Handy–Bessis bounds for a superconducting island with Josephson energy −30 cos φ + 5 cos 2φ

A superconducting island has H = 4n² + V in units of its charging energy e²/2C, with V = −30 cos φ + 5 cos 2φ. The phase φ has period 2π, and n = −i d/dφ counts Cooper pairs, with no cut-off. V has a local minimum of −25.0 at φ = 0; a local maximum of 35.0 at φ = π. Bound the lowest level, E₀.

Bounds, including derived ones, are rounded outwards (lower ones down, upper ones up). Widths come from the printed numbers.

The lowest state has no node, so cₜ = ∫ψ cos tφ dφ are the moments of a positive measure. For a test function h, (H − E)h = R with
  R = −4h″ + (−30 cos φ + 5 cos 2φ − E)h.
At E = E₀, ∫Rψ dφ = 0. Taking h = cos tφ gives
  2.5cₜ₊₂ − 15cₜ₊₁ + [4t² − E]cₜ − 15cₜ₋₁ + 2.5cₜ₋₂ = 0
With c₀ = 1, in terms of E and c₁,
  c₂ = 0.2E + 6c₁
  c₃ = 6 + 1.2E + 33.4c₁ + 0.4Ec₁
  c₄ = 35 + 5.92E + 0.08E² + 168c₁ + 4.8Ec₁
  c₅ = 123.6 + 21.84E + 0.96E² + 562.04c₁ + 36.4Ec₁ + 0.16E²c₁
  c₆ = −118.4 + 0.488E + 6.08E² + 0.032E³ − 734.16c₁ + 165.12Ec₁ + 2.88E²c₁

Their Toeplitz matrix must be positive. Where that fails, some h has R > 0, which the integral above forbids at E₀. At E = −20.3,
  h = 2.1 + 1.5 cos φ + cos 2φ
  h″ = −1.5 cos φ − 4 cos 2φ
  R = 22.63 − 37.8 cos φ + 24.3 cos 2φ − 11.25 cos 3φ + 2.5 cos 4φ
R is positive, with minimum 0.38 at φ = 0. As h > 0 too, the local energy E + R/h exceeds E, and E₀ > −20.3 (Barta).
At E = −19.91,
  h = 151 + 205 cos φ + 70 cos 2φ + 10 cos 3φ − cos 4φ
  h″ = −205 cos φ − 280 cos 2φ − 90 cos 3φ + 16 cos 4φ
  R = 106.41 − 140.95 cos φ + 41.2 cos 2φ + 36.6 cos 3φ − 58.91 cos 4φ + 40 cos 5φ − 2.5 cos 6φ
R is positive, with minimum 2.2 at φ ≈ ±0.543. Also h > 0, so E₀ > −19.91.
At E = −18.5,
  h = −1 − 2.4 cos φ − cos 2φ
  h″ = 2.4 cos φ + 4 cos 2φ
  R = 15 − 15 cos φ − 3.5 cos 2φ + 9 cos 3φ − 2.5 cos 4φ
R is positive, with minimum 0.49 at φ ≈ ±0.833. Here h changes sign at φ ≈ ±1.57. Kept only where h < 0, so that hR < 0, the test function is a trial state of energy below E, so E₀ < −18.5.
At E = −19.8,
  h = −128.6 − 191 cos φ − 60 cos 2φ − 10 cos 3φ + cos 4φ
  h″ = 191 cos φ + 240 cos 2φ + 90 cos 3φ − 16 cos 4φ
  R = 168.72 − 290.3 cos φ + 226.5 cos 2φ − 150.5 cos 3φ + 83.8 cos 4φ − 40 cos 5φ + 2.5 cos 6φ
R is positive, with minimum 0.59 at φ ≈ ±1.12. Here h changes sign at φ ≈ ±2.40, so E₀ < −19.8.
The table has the best bounds found as more moments are used, each with an exactly checked h. Diagonalization guides the search for E. The interval's width is relative to the first excitation energy, E₁ − E₀ ≈ 11.1.

moments up to | largest parity block | E₀ | width | seconds
harmonic 2 | 2 | [−25.1, 35.3] | 5.4 | 0.02
harmonic 4 | 3 | [−20.18, −18.8] | 0.12 | 0.02
harmonic 6 | 4 | [−19.895, −19.814] | 0.0073 | 0.02
harmonic 8 | 5 | [−19.8510, −19.8498] | 1.1×10⁻⁴ | 0.03
harmonic 10 | 6 | [−19.8504251, −19.8504197] | 4.9×10⁻⁷ | 0.03
harmonic 12 | 7 | [−19.8504224, −19.8504223] | 9.0×10⁻⁹ | 0.04

E₀ is concave in the coefficient of cos φ in V, with slope ⟨cos φ⟩. The same method gives E₀ ≥ −20.686505 at −31 and E₀ ≥ −19.018235 at −29. The chords to E₀ ≤ −19.8504223 at −30 put ⟨cos φ⟩ in [0.8321, 0.8361], and diagonalization gives 0.8342.

Let E* be the lowest level for V = −30 cos φ + 2.5 cos 2φ. With test functions h,
  R = −4h″ + (−30 cos φ + 2.5 cos 2φ − E)h
  1.25cₜ₊₂ − 15cₜ₊₁ + [4t² − E]cₜ − 15cₜ₋₁ + 1.25cₜ₋₂ = 0
  c₂ = 0.4E + 12c₁
  c₃ = 12 + 4.8E + 139.8c₁ + 0.8Ec₁
  c₄ = 143 + 52.48E + 0.32E² + 1536c₁ + 19.2Ec₁
At E = −21.127,
  h = 71.9 + 103.6 cos φ + 41 cos 2φ + 8.5 cos 3φ + cos 4φ
  h″ = −103.6 cos φ − 164 cos 2φ − 76.5 cos 3φ − 16 cos 4φ
  R = 16.2813 − 28.7178 cos φ + 21.707 cos 2φ − 14.9205 cos 3φ + 8.877 cos 4φ − 4.375 cos 5φ + 1.25 cos 6φ
R is positive, with minimum 0.089 at φ ≈ ±0.193. Also h > 0, so E* > −21.127.
At E = −21.118,
  h = −72.14 − 105.5 cos φ − 41.2 cos 2φ − 8.7 cos 3φ − cos 4φ
  h″ = 105.5 cos φ + 164.8 cos 2φ + 78.3 cos 3φ + 16 cos 4φ
  R = 7.54748 − 10.499 cos φ + 2.1384 cos 2φ + 4.1984 cos 3φ − 6.118 cos 4φ + 4.125 cos 5φ − 1.25 cos 6φ
R is positive, with minimum 0.14 at φ = 0. Here h < 0, so the local energy E + R/h is below E, and E* < −21.118.
Moments up to harmonic 12 put E* in [−21.1225288, −21.1225287], and E* − E₀ in [−1.2721065, −1.2721063].